Free energy of the Potts lattice gas on the honeycomb lattice

The infinite honeycomb lattice has sites A and B in each cell (x,y). The bonds are A–B, A–B(−1,0), A–B(0,−1) and their translates, where a bare letter means cell 0. Each site is empty (0, with n = 0) or holds a particle a, b or c (n = 1). sᵢⱼ is 1 for two particles of the same species and otherwise 0. The Boltzmann weight has a factor 5^sᵢⱼ for each bond and (1/8)^nᵢ for each site. Z sums these weights on a box of N sites with free boundaries. Bound p = lim (ln Z)/N, which is −βf per site.

Bounds are rounded outwards (lower ones down, upper ones up). Gaps and percentages come from the printed numbers.

Give the states 0, a, b, c independent probabilities (7/66, 19/22, 1/66, 1/66) on every site. By Gibbs–Bogoliubov, p is at least any state's entropy plus its mean log weight, here 0.4915 + 1.1195 ln 5 + (59/66) ln(1/8), so p ≥ 0.4343.

Order the sites by y, then x, then letter, and write the weight as a product of one factor W per site, which depends on that site and on a few earlier ones, its shield. Summing over the last site turns its W into a number R(shield), and so on backwards, so each site multiplies Z by between min R and max R. Moving a positive factor from some sites in one W to their translates in another leaves p unchanged, and can make R more even. Each site is numbered 0, and its shield 1, 2, … is the first k of its list, but always includes those before the semicolon, with which it interacts.
A: B(−1,0), B(0,−1); B(1,−1), B(2,−1), B(3,−1), B(−2,0)
B: A; B(1,−1), B(−1,0), B(2,−1), B(3,−1), B(−2,0)
Shield states are listed up to permuting the species.

With nothing moved, only the sites that interact with site 0 matter.
A: W = 5^(s₀₁ + s₀₂) · (1/8)^n₀, so R(00) = 1 + 3×1/8 = 11/8, R(0a) = R(a0) = 1 + 5/8 + 2×1/8 = 15/8, R(aa) = 1 + 25/8 + 2×1/8 = 35/8, R(ab) = 1 + 2×5/8 + 1/8 = 19/8.
B: W = 5^s₀₁ · (1/8)^n₀, so R(0) = 1 + 3×1/8 = 11/8, R(a) = 1 + 5/8 + 2×1/8 = 15/8.
Hence 11/8 × 11/8 ≤ e^(2p) ≤ 35/8 × 15/8, and 0.318 ≤ p ≤ 1.053.

At k = 1, move factors from 1 of A to 0 of B; 2 of A to 0 of B and 1 of B to 0 of A.
A: W = 5^(s₀₁ + s₀₂) · (1/8)^n₀ · (5/7)^(n₁ + n₂) · (8/5)^n₀, so R(00) = 1 + 3×1/5 = 8/5, R(0a) = R(a0) = 2×5/7 + 2×1/7 = 12/7, R(aa) = 25/49 + 125/49 + 2×5/49 = 160/49, R(ab) = 3×25/49 + 5/49 = 80/49.
B: W = 5^s₀₁ · (1/8)^n₀ · (7/5)^(2n₀) · (5/8)^n₁, so R(0) = 1 + 3×49/200 = 347/200, R(a) = 5/8 + 49/64 + 2×49/320 = 543/320.
Hence 8/5 × 543/320 ≤ e^(2p) ≤ 160/49 × 347/200, and 0.499 ≤ p ≤ 0.868.

At k = 2, move factors from 1 of A to 0 of B; 2 of A to 0 of B; 1 of B to 0 of A and 1,2 of A to 0,2 of B.
A: W = 5^(s₀₁ + s₀₂) · (1/8)^n₀ · (2/3)^(n₁ + n₂) · (8/5)^n₀ · (8/7)^(n₁n₂) · (1/2)^s₁₂, so R(00) = R(0a) = R(a0) = 1 + 3×1/5 = 8/5, R(aa) = R(ab) = 16/63 + 80/63 + 2×16/315 = 512/315.
B: W = 5^s₀₁ · (1/8)^n₀ · (3/2)^(2n₀) · (5/8)^n₁ · (7/8)^(n₀n₂) · 2^s₀₂, so R(00) = 1 + 3×9/32 = 59/32, R(0a) = 1 + 63/128 + 2×63/256 = 127/64, R(a0) = R(ab) = 5/8 + 225/256 + 2×45/256 = 475/256, R(aa) = 5/8 + 1575/1024 + 2×315/2048 = 1265/512.
Hence 8/5 × 59/32 ≤ e^(2p) ≤ 512/315 × 1265/512, and 0.540 ≤ p ≤ 0.696.

Next, arbitrary moved factors are optimized for each side separately, the lower one by a local search. The upper bound is then the Markov entropy decomposition, which replaces the entropy per site by that of a site given its shield. Gaps are relative to Δ = p − 0.2794, the gain over uniformly random states, which is 0.302 at the midpoint of the best bounds.
k | shield states | p ≥ | p ≤ | gap/Δ | time
1 | 7 | 0.509 | 0.737 | 75% | 0.2 s
2 | 10 | 0.545 | 0.646 | 33% | 0.2 s
3 | 30 | 0.564 | 0.611 | 16% | 0.3 s
4 | 102 | 0.575 | 0.589 | 4.6% | 0.5 s
5 | 374 | 0.5768 | 0.5867 | 3.3% | 2 s
6 | 1,430 | 0.5794 | 0.5825 | 1.0% | 35 s

Adding B(2,−1) for A and B(2,−1) for B at k = 4 divides the gap by 3.4. The Bethe approximation, 0.5752, lies 1.4% of Δ below the best lower bound. At k = 5, the upper bound is 1.053 with nothing moved, 0.7362 with one-site factors, 0.5903 with pairs and 0.5867 with triples, as with all factors.

The local distribution that attains the k = 6 upper bound has, uncertified, ⟨sᵢⱼ⟩ = 0.372 and ⟨nᵢ⟩ = 0.668, against 0.746 and 0.894 in the product state. With the weight (1/8)^(nᵢ) changed to w^(nᵢ), w = 5/48 gives p ≤ 0.4694 and w = 3/20 gives p ≤ 0.7123. As p is convex in ln w, with slope ⟨nᵢ⟩, chords to p ≥ 0.5794 prove 0.60 ≤ ⟨nᵢ⟩ ≤ 0.73, averaged over sites.